Three strictly correlated electrons in a harmonic wire

On a continuous line, ρ is the density of oscillator levels of unit length, occupied by 1 in n = 0, 1 in n = 1 and 1 in n = 2. Pairs at distance d repel with w = 1/(d + 1). V is the least mean repulsion of any plan, a joint distribution of the three positions with density ρ.

Bounds on the repulsion are rounded outwards (lower ones down, upper ones up), but the terms of a sum to the nearest. Gaps come from the printed numbers.

Let N(x) be the mean number to the left of x. For falling, convex w, Seidl's plan is optimal (Colombo, De Pascale and Di Marino): draw t uniformly from (0, 1), and put the electrons where N(x) = t, t + 1 and t + 2. It keeps the count in every interval as steady as whole numbers allow. Here the electrons' territories meet at x = −0.65 and 0.65.

To bound its energy, cut t into K equal slices. Since w is convex, a pair's mean repulsion in a slice is at least w at its mean distance (Jensen), and at most the chord of w there, drawn across all distances that the positions' ranges allow (w at the least, if they are unbounded). For K = 5, with the chords from unrounded positions:
t | ranges of the positions | mean positions | repulsion ≥ | ≤
0 to 0.2 | −∞ to −1.81, −0.65 to −0.37, 0.65 to 0.94 | −2.14, −0.51, 0.79 | 0.3802 + 0.2545 + 0.4348 ≥ 1.069 | 1.194
0.2 to 0.4 | −1.81 to −1.48, −0.37 to −0.12, 0.94 to 1.21 | −1.635, −0.242, 1.074 | 0.4179 + 0.2696 + 0.4318 ≥ 1.119 | 1.133
0.4 to 0.6 | −1.48 to −1.21, −0.12 to 0.12, 1.21 to 1.48 | −1.342, 0.000, 1.342 | 0.4270 + 0.2714 + 0.4270 ≥ 1.125 | 1.138
0.6 to 0.8 | −1.21 to −0.94, 0.12 to 0.37, 1.48 to 1.81 | −1.074, 0.242, 1.635 | 0.4318 + 0.2696 + 0.4179 ≥ 1.119 | 1.133
0.8 to 1 | −0.94 to −0.65, 0.37 to 0.65, 1.81 to ∞ | −0.79, 0.51, 2.14 | 0.4348 + 0.2545 + 0.3802 ≥ 1.069 | 1.194

Averaging over the slices, with the last upper bound standing for V in gap/V:
K | V ≥ | V ≤ | gap/V | time
1 | 1.09 | 2.44 | 123% | 0.02 s
2 | 1.099 | 1.398 | 27% | 0.02 s
5 | 1.1002 | 1.1584 | 5.3% | 0.04 s
20 | 1.1015 | 1.1080 | 0.59% | 0.1 s
100 | 1.10172 | 1.10244 | 0.065% | 0.6 s
500 | 1.101750 | 1.101848 | 0.0089% | 3 s

The dual certificate is the Kantorovich potential u, whose slope at x is the leftward force from the other electrons when one is at x. With u(−∞) = 0, uncertified and from unrounded positions:
x | ρ | N(x) | the others | u′ | u
−2.5 | 0.087 | 0.022 | −0.6, 0.7 | 0.18 | 0.59
−2 | 0.35 | 0.121 | −0.5, 0.8 | 0.23 | 0.69
−1.5 | 0.69 | 0.385 | −0.1, 1.2 | 0.25 | 0.81
−1 | 0.73 | 0.755 | 0.3, 1.7 | 0.26 | 0.94
−0.5 | 0.71 | 1.104 | −2.1, 0.8 | 0.04 | 1.04
0 | 0.85 | 1.500 | −1.3, 1.3 | 0.00 | 1.05
0.5 | 0.71 | 1.896 | −0.8, 2.1 | −0.04 | 1.04
1 | 0.73 | 2.245 | −1.7, −0.3 | −0.26 | 0.94
1.5 | 0.69 | 2.615 | −1.2, 0.1 | −0.25 | 0.81
2 | 0.35 | 2.879 | −0.8, 0.5 | −0.23 | 0.69
2.5 | 0.087 | 2.978 | −0.7, 0.6 | −0.18 | 0.59